Weighted clusters for the spin-1/2 Heisenberg model in a field on a bond-depleted simple cubic lattice, J = (1, 1, 0.6, 0.4), h = 1

Spins 1/2 sit on an infinite simple cubic lattice with 1/3 of its bonds removed. Its 3D cell has six sites (A1 to A4, B1, B2), and A4(0,−1,0) is A4 shifted by (0,−1,0) cells. Each cell's twelve bonds form four symmetry classes:
class 1, J₁ = 1: A1–A2, A3–A4(0,−1,0) (making dimers)
class 2, J₂ = 1: A1–B2(0,0,−1), A2–B1(0,1,0), A3–B2, A4–B1 (making three-site paths)
class 3, J₃ = 0.6: A1–A2(1,0,0), A3–A4(1,−1,0) (making dimers)
class 4, J₄ = 0.4: A1–B1, A2–B2(0,1,−1), A3–B1, A4–B2 (making three-site paths)
H = Σ J Sᵢ·Sⱼ − h Σ Sᶻᵢ counts each bond once, with h = 1 and ħ = 1. Bound the ground-state energy per site, e.

Bounds are rounded outwards (lower ones down, upper ones up), and the levels in the term-by-term sum down. Unless stated otherwise, gaps and percentages come from the printed numbers.

Let c₁, c₂, c₃, c₄ be the means of ⟨S·S⟩ over each class and m(A), m(B) those of ⟨Sᶻ⟩ over each letter's sites. Then e = (1/3)c₁ + (2/3)c₂ + 0.2 c₃ + (4/15)c₄ − (2/3)m(A) − (1/3)m(B). Let each bond take the field (1/3)|J| from an A site and (5/14)|J| from a B site. One bond splits by its total Sᶻ, with levels −0.75, 0.25, −1/12, 7/12 in class 1; −0.25 ± √(0.5² + (1/84)²), −2/21, 25/42 in class 2; −0.45, 0.15, −0.05, 0.35 in class 3; −0.1 ± √(0.2² + (1/210)²), −4/105, 5/21 in class 4. Term by term, e ≥ −(1/3) × 0.75 − (2/3) × 0.7502 − (1/3) × 0.45 − (2/3) × 0.3001 = −1.1002.

Any state bounds e from above. These repeat a unit along the given cell vectors, perhaps with commuting or disjoint gates on top, so that interval arithmetic can evaluate them on the infinite lattice.
optimized unit | repeated by | e ≤
twelve unentangled spins | (1,0,0) (0,2,0) (0,0,1) | −0.4521
twelve spins with 24 commuting gates exp(−iθSᶻSᶻ), one a bond, in local axes | (1,0,0) (0,2,0) (0,0,1) | −0.5477
two 12-site clusters | (2,0,0) (1,0,1) (0,2,0) | −0.5373
two 12-site clusters joined by five 4-site and one 3-site gate | (2,0,0) (1,−2,0) (0,0,1) | −0.5550

For Anderson's cluster bound, spread one cell's total couplings, 2 for c₁, 4 for c₂, 1.2 for c₃, 1.6 for c₄, −4 for m(A) and −2 for m(B), over the matching terms in a cluster, to make an operator W. Averaged over its symmetry copies, ⟨W⟩ = 6e in the ground state, so e ≥ λ/6 for its lowest eigenvalue λ. The weights can be tuned, and other terms added with weights that cancel over equivalent places, since neither changes that average. These are five of 38 clusters tried with tuned weights, each the best trade-off of bound and simplicity in its size range, except IV, picked as a weaker contrast:
I, A1 with its four neighbours and two further sites: A1, A2, A2(1,0,0), B1, B2(0,0,−1), A2(0,−1,0), A3(0,0,−1)
II, A1 with its four neighbours and four further sites: A1, A2, A2(1,0,0), B1, B2(0,0,−1), A2(0,−1,0), A1(−1,0,0), A3(0,0,−1), B1(0,1,0)
III, a class-1 bond with its six neighbours and four further sites: A1, A2, A1(−1,0,0), A2(1,0,0), B1, B2(0,1,−1), B1(0,1,0), B2(0,0,−1), A1(0,1,0), A2(0,−1,0), A3(0,0,−1), A4(0,1,0)
IV, an octagon with four of its 16 neighbours: A1, A2, A1(−1,0,0), B2(−1,0,−1), A3(−1,0,−1), A4(0,−1,−1), A3(0,0,−1), B2(0,0,−1), A2(0,−1,0), A4(0,0,−1), B1, B1(0,0,−1)
V, a class-1 bond with its six neighbours and six further sites: A1, A2, A1(−1,0,0), A2(1,0,0), B1, B2(0,1,−1), B1(0,1,0), B2(0,0,−1), A1(0,1,0), A2(0,−1,0), A4, A3(0,1,−1), A3(0,0,−1), A4(0,1,0)

The table has certified lower bounds on e, with the number of free weights in brackets. The gap is from a row's best bound to the best trial state's energy, relative to that energy's magnitude, 0.5550.
cluster | sites | bonds by class | equal weights | tuned weights | added pair terms | added three-site terms | gap | seconds
I | 7 | 1+3+1+2 | −0.7267 | −0.6247 (8) | −0.6223 (14) | −0.6213 (23) | 12% | 0.5
II | 9 | 1+4+2+2 | −0.7394 | −0.6149 (12) | −0.6079 (30) | −0.6053 (79) | 9.1% | 4
III | 12 | 1+6+2+4 | −0.7094 | −0.6036 (7) | −0.5994 (15) | −0.5984 (32) | 7.8% | 5
IV | 12 | 2+6+2+4 | −0.6817 | −0.6330 (8) | −0.6309 (18) | −0.6302 (37) | 14% | 4
V | 14 | 1+8+2+4 | −0.7103 | −0.5992 (9) | −0.5935 (29) | not run | 6.9% | 24
On V, tuned weights close 72% of the gap from −0.7103 and added pair terms 3.7%. The 9 sites of II beat the 12 of IV by 0.0249.

Number the sites of V from 1 to 14. Each row's terms share its weight evenly.
for | terms | equal weight | mean in a ground state of that W | tuned weight
c₁ | 1–2 | 2 | −0.674 | 2
c₂ | 1–8, 2–7 | 1 | −0.128 | 2.68
c₂ | 5–10, 6–9 | 1 | −0.431 | 0.32
c₂ | 5–11, 6–12 | 1 | −0.515 | 0.3
c₂ | 7–14, 8–13 | 1 | −0.604 | 0.7
c₃ | 1–4, 2–3 | 1.2 | −0.111 | 1.2
c₄ | 1–5, 2–6 | 0.8 | −0.104 | 1.3
c₄ | 7–9, 8–10 | 0.8 | −0.298 | 0.3
m(A) | 1, 2 | −0.8 | 0.007 | −3.24
m(A) | 3, 4 | −0.8 | 0.461 | −0.25
m(A) | 9, 10 | −0.8 | 0.237 | −0.18
m(A) | 11, 12 | −0.8 | 0.248 | −0.09
m(A) | 13, 14 | −0.8 | 0.143 | −0.24
m(B) | 5, 6 | −1 | −0.066 | −0.58
m(B) | 7, 8 | −1 | −0.031 | −1.42
Equal weights let c₂ be −0.604 on 7–14 but −0.128 on the equivalent 1–8. Tuning gives these two terms the weights 0.35 and 1.3, and both means become −0.367 in a mixture of the tuned W's lowest states. For total Sᶻ = −1, 0, 1, 2, 3, W's lowest levels are −3.4950, −3.5636, −3.5952, −3.5947, −3.5498, and no other sector goes below the least of them. With these rounded weights, interval Cholesky factorization proves W ≥ −3.5953, so e ≥ −0.5993. The table's −0.5992 comes from a separate certificate, with the weights tuned to seven decimals.

That optimum still tells apart operators that the lattice makes equivalent. Added terms equalize the sets (a), (b) and (c) in turn, each the best of up to four tried, using three of the 20 further free weights.
set | added terms | mean just before its turn | weight
(a) | SˣSˣ + SʸSʸ on 1–11, 2–12 | 0.152 | −0.28
(a) | SˣSˣ + SʸSʸ on 9–14, 10–13 | 0.233 | 0.28
(b) | SˣSˣ + SʸSʸ on 1–13, 2–14 | 0.176 | −0.19
(b) | SˣSˣ + SʸSʸ on 9–12, 10–11 | 0.246 | 0.19
(c) | SˣSˣ + SʸSʸ on 1–9, 2–10 | −0.141 | 0.15
(c) | SˣSˣ + SʸSʸ on 11–14, 12–13 | −0.209 | −0.15
The 15 earlier weights are now 2, 2.65, 0.36, 0.32, 0.67, 1.2, 1.25, 0.35, −3.21, −0.26, −0.21, −0.11, −0.21, −0.62, −1.38. With this rounding, W ≥ −3.5710, so e ≥ −0.5952, a gain of 0.0041. With unrounded weights, the three steps bring 52.3%, 27.4% and 20.3% of the gain. The table's −0.5935 comes from a separate certificate, with all 29 free weights tuned to seven decimals.

The best lower bound is the table's entry for V with added pair terms, whose certificate isn't printed. So −0.5935 ≤ e ≤ −0.5550, which is 0.1029 to 0.1414 below the unentangled state's −0.4521. Diagonalizing 12 sites with periods (1,1,0) (1,−1,0) (0,0,1) gives an uncertified −0.5174, which the upper bound rules out for the infinite lattice.
uncertified mean | optimum of cluster V | best trial state | difference × coefficient in e
c₁ | −0.3641 | −0.3520 | 0.0040
c₂ | −0.3640 | −0.3464 | 0.0117
c₃ | −0.2832 | −0.2330 | 0.0100
c₄ | −0.2314 | −0.1473 | 0.0224
m(A) | 0.1029 | 0.1108 | −0.0053
m(B) | 0.1272 | 0.1410 | −0.0046
The last column adds up to 0.0382, which differs from cluster V's gap of 0.0385 owing to rounding.

Retuning cluster III, without added terms, at other values of h gives these bounds, beside some of its uncertified means:
h | e ≥ | m(A) | m(B)
0.25 | −0.5574 | 0.02 | 0.02
0.5 | −0.5651 | 0.05 | 0.05
0.75 | −0.5813 | 0.08 | 0.09
1.25 | −0.6347 | 0.13 | 0.17
1.5 | −0.6750 | 0.15 | 0.20
2 | −0.7825 | 0.23 | 0.29
Used as a trial state at another h, the original ground state has energy e + (−(2/3)m(A) − (1/3)m(B))(h − 1), which can't be below that row's bound. Since e ≤ −0.5550, h = 2 gives (2/3)m(A) + (1/3)m(B) ≤ (−0.7825 + 0.5550)/(−1) ≤ 0.228 and h = 0.25 gives (2/3)m(A) + (1/3)m(B) ≥ (−0.5574 + 0.5550)/0.75 ≥ −0.004.